Effective mass along ∇x from the ground state's density, in a rhombohedral lattice with space group R3̄m

In the infinite continuum, H = −∇² + (∇²√ρ)/√ρ has ground state √ρ, where

ρ = 1 + 0.2 C₁ − 0.35 C₂
C₁ = cos(x − 2z) + cos(y + 2z) + cos(x − y + 2z)
C₂ = cos 3z

The coordinates are the phases of the reciprocal basis vectors, in which ∇² = ∂x² + ∂x∂y + ∂y² + 0.25∂z². For small k along ∇x the lowest band is φ|k|². Bound φ = m/m*, which is also a mean-field condensate's superfluid fraction at this density.

Bounds are rounded outwards (lower ones down, upper ones up). Percentages come from the printed numbers.

For periodic u, the state √ρ exp(iκ(x + u)) has energy κ²J, where J = ⟨ρ|∇(x + u)|²⟩ is a mean over the cell. The best u is exact to order κ², so φ = min J. Subdivision and a term-by-term estimate prove 0.23 ≤ ρ ≤ 1.95, so φ ≥ 0.23. By Cauchy–Schwarz, any conserved current also gives a lower bound. A uniform one gives φ ≥ 1/⟨1/ρ⟩ ≥ 0.84. At fixed x, ρ averages to 1, so no u(x) improves on φ ≤ 1.

Any u has a residual r = ∇·ρ∇(x + u), and correcting it would lower J by exactly ⟨r (−∇·ρ∇)⁻¹ r⟩. Replacing ρ there by its extremes puts the minimum between J − R/0.23 and J − R/1.95, where R = ⟨r (−∇²)⁻¹ r⟩. These eleven waves are needed, with −∇²f = tf:

wave | t | mean square
f₁ = sin(x − 2z) | 2 | 1/2
f₂ = sin(y + 2z) + sin(x − y + 2z) | 2 | 1
f₃ = sin(x + z) | 1.25 | 1/2
f₄ = sin(y − z) + sin(x − y − z) | 1.25 | 1
f₅ = sin(2x − y) + sin(x + y) | 3 | 1
f₆ = sin(x + 4z) | 5 | 1/2
f₇ = sin(y − 4z) + sin(x − y − 4z) | 5 | 1
f₈ = sin(x − 5z) | 7.25 | 1/2
f₉ = sin(y + 5z) + sin(x − y + 5z) | 7.25 | 1
f₁₀ = sin(2x − 4z) | 8 | 1/2
f₁₁ = sin(2y + 4z) + sin(2x − 2y + 4z) | 8 | 1

∇x·∇C₁ = −f₁ − 0.5 f₂ and ∇x·∇C₂ = 0. So u = 0 has r = −0.2 f₁ − 0.1 f₂ and R = 0.2²×(1/2)/2 + 0.1²×1/2 ≈ 0.01500, giving 0.934 ≤ φ ≤ 0.993. Next vary u in f₁ and f₂.

−∇·(C₁∇f₁) = (3/4) f₅ + (5/4) f₇ + 2 f₁₀
−∇·(C₂∇f₁) = (1/4) f₃ + (7/4) f₈
−∇·(C₁∇f₂) = (3/4) f₅ + (5/2) f₆ − (5/4) f₇ + 2 f₁₁
−∇·(C₂∇f₂) = (1/4) f₄ + (7/4) f₉

With coefficients c₁ and c₂, J = 1 + 0.2 c₁ + 0.2 c₂ + c₁² + 2 c₂². Near its minimum, u = −0.1 f₁ − 0.05 f₂ has J ≈ 0.98500 and
r = −0.00875 f₃ − 0.004375 f₄ + 0.0225 f₅ + 0.025 f₆ + 0.0125 f₇ − 0.06125 f₈ − 0.030625 f₉ + 0.04 f₁₀ + 0.02 f₁₁.
Then R ≈ 0.000847 (its largest parts being 31% from f₈, 20% from f₅ and 15% from f₉), so 0.9813 ≤ φ ≤ 0.9846. The best u has the symmetry of ∇x·∇ρ, and all such waves up to a cutoff give:

symmetrized waves in u | J ≤ | φ ≥ | φ ≤ | width/(1 − φ) | time
4 with t ≤ 2 | 0.9850 | 0.9815 | 0.9846 | 19% | 1 ms
12 with t ≤ 5 | 0.9847 | 0.9821 | 0.9844 | 14% | 1 ms
28 with t ≤ 9 | 0.98407 | 0.98382 | 0.98404 | 1.4% | 1 ms
66 with t ≤ 17 | 0.984006 | 0.983969 | 0.984002 | 0.21% | 1 ms
151 with t ≤ 30 | 0.9839961 | 0.9839914 | 0.9839955 | 0.026% | 3 ms
343 with t ≤ 53 | 0.98399476 | 0.98399436 | 0.98399472 | 0.0022% | 7 ms

So 1.01626561 ≤ m*/m ≤ 1.01626599. Second order in ρ − 1 gives 1 − 0.01500, which is provably too high, by about 6.3% of 1 − φ. Along ∇z, φ lies in [0.8995, 0.8996], so that direction is heavier.

Changing the modulation gives:

ρ | second order | certified φ
1 + 0.1 C₁ − 0.175 C₂ | 0.9963 | [0.9961, 0.9962]
1 − 0.35 C₂ | 1 | 1
1 + 0.2 C₁ | 0.9850 | [0.9845, 0.9846]